A sum of squares for three coupled anharmonic coordinates

A particle in three dimensions has H = −∇² + V with V = 9x⁴ + 9x²z² + 2y²z² + 4z⁴ + y²/2 − 4z² (ħ²/2m = 1). E₀ is its lowest energy. Enclose E₀ between a sum of squares and a Gaussian.

Bounds are rounded outwards (lower ones down, upper ones up). Gaps and percentages come from the rounded numbers as printed.

For any real vector field W, H = ΣAᵢ†Aᵢ + U with Aᵢ = ∂ᵢ + Wᵢ and U = V + div W − |W|². So E₀ ≥ min U.

W = (2x/3, 2y/3, 2z/3) has div W = 2 and |W|² = 4x²/9 + 4y²/9 + 4z²/9, so
  U = 9x⁴ + 9x²z² + 2y²z² + 4z⁴ − 4x²/9 + y²/18 − 40z²/9 + 2
    = 9(x² + 2z²/9 − 11/81)² + (32/9)(z² − 79/144)² + 5x²z² + 2y²z² + 2x² + y²/18 + 55/72
and E₀ ≥ 55/72 > 0.76.

W = (8x/3, 2y/3, z) has div W = 13/3 and |W|² = 64x²/9 + 4y²/9 + z², so
  U = 9x⁴ + 9x²z² + 2y²z² + 4z⁴ − 64x²/9 + y²/18 − 5z² + 13/3
    = 9(x² + 17z²/36 − 32/81)² + (287/144)(z² − 152/369)² + x²z²/2 + 2y²z² + y²/18 + 8603/3321
and E₀ ≥ 8603/3321 > 2.59.

Upper bound. Let ψ² be Gaussian with variances (α, β, δ) and mean 0, so that its kinetic energy is 1/(4α) + 1/(4β) + 1/(4δ). Here ⟨V⟩ = 27α² + 9αδ + 2βδ + 12δ² + β/2 − 4δ. With α = 1/6, β = 1/2 and δ = 1/4, E₀ ≤ (3/2 + 1/2 + 1) + (3/4 + 3/8 + 1/4 + 3/4 + 1/4 − 1) = 35/8 < 4.38.

So 2.59 ≤ E₀ ≤ 4.38, a gap of 34% of the zero-point energy (5.24). Numerically (uncertified) E₀ ≈ 4.244. On the same scale the lower bounds 0.76 and 2.59 miss it by 66% and 32%, and the upper by 2.6%.